Inner projections for two particles on a sphere, with Rydberg-dressed repulsion

Two spin-½ fermions on the surface of a sphere in ℝ³ have H = −½(∇₁² + ∇₂²) + V, with V = 50/(1 + r⁶) along the chord r, for unit radius. E is the lowest level of symmetry ³P°, whose states are functions of r times z₁ − z₂.

Bounds are rounded outwards (lower ones down, upper ones up). Gaps come from the printed numbers.

Write the state as f(r) times the free state with orbital momenta 0 and 1. On f, H = 1 + K + V, and means ⟨…⟩ have the weight r³ on [0, 2]. Here Krᵏ = ¼k(k + 4) rᵏ − k(k + 2) rᵏ⁻², so Kr² = −8 + 3r² and Kr³ = −15r + (21/4)r³. Its levels are 0, 3, 8, … ⟨Krᵏ⟩ = 0 and ⟨r⟩ = 8/5 give ⟨r²⟩ = 8/3, ⟨r³⟩ = 32/7, ⟨r⁴⟩ = 8, ⟨r⁵⟩ = 128/9, ⟨r⁶⟩ = 128/5, ⟨r⁷⟩ = 512/11, ⟨r⁸⟩ = 256/3, ⟨r⁹⟩ = 2048/13, ⟨r¹⁰⟩ = 2048/7, ⟨r¹¹⟩ = 8192/15 and ⟨r¹²⟩ = 1024.

Schwarz's inequality gives V ≥ |g⟩⟨g|/⟨g²/V⟩ for any g. Choosing g = (K − ε)f makes this weaker repulsion solvable: it lifts as many of K's levels above ε as the quadratic form G = ⟨fg⟩ + ⟨g²/V⟩ has negative directions. Try f = 1, with Kf = 0 and 1/V = (1 + r⁶)/50:
⟨(1 + r⁶)f²⟩ = ⟨1 + r⁶⟩ = 1 + 128/5 = 133/5.
So G = (133/250)ε² − ε, negative from 0 to 1.880. Hence E − 1 ≥ 1.879.

At ε = 2.228, one level must be lifted:
f = 1 − 0.4r² − 1.2r³
g = 0.972 + 18r − 0.3088r² − 3.6264r³
⟨fg⟩ ≈ −61.420954
⟨g²/V⟩ ≈ 61.420853.
G ≈ −0.000101 < 0, so E − 1 ≥ 2.228. Bazley's projection on 1, 2, 4, 8 and 16 of K's eigenfunctions gives 1.879, 2.197, 2.2386, 2.2402763 and 2.240281738.

Building f from the first n of 1, r², r³, …, with Rayleigh–Ritz in the same, encloses E − 1. Gaps are relative to V's shift of this level, about 2.24.
n | lower | upper | gap | time
2 | 2.19 | 2.33 | 6.3% | 10 ms
3 | 2.228 | 2.246 | 0.80% | 10 ms
4 | 2.2390 | 2.2414 | 0.11% | 20 ms
6 | 2.24019 | 2.24032 | 0.0058% | 30 ms
8 | 2.240272 | 2.240284 | 0.00054% | 40 ms
12 | 2.24028157 | 2.24028175 | 8.0×10⁻⁶% | 70 ms
16 | 2.2402817360 | 2.2402817405 | 2.0×10⁻⁷% | 0.14 s
So, with Bazley's lower bound, 3.240281738 ≤ E ≤ 3.2402817405.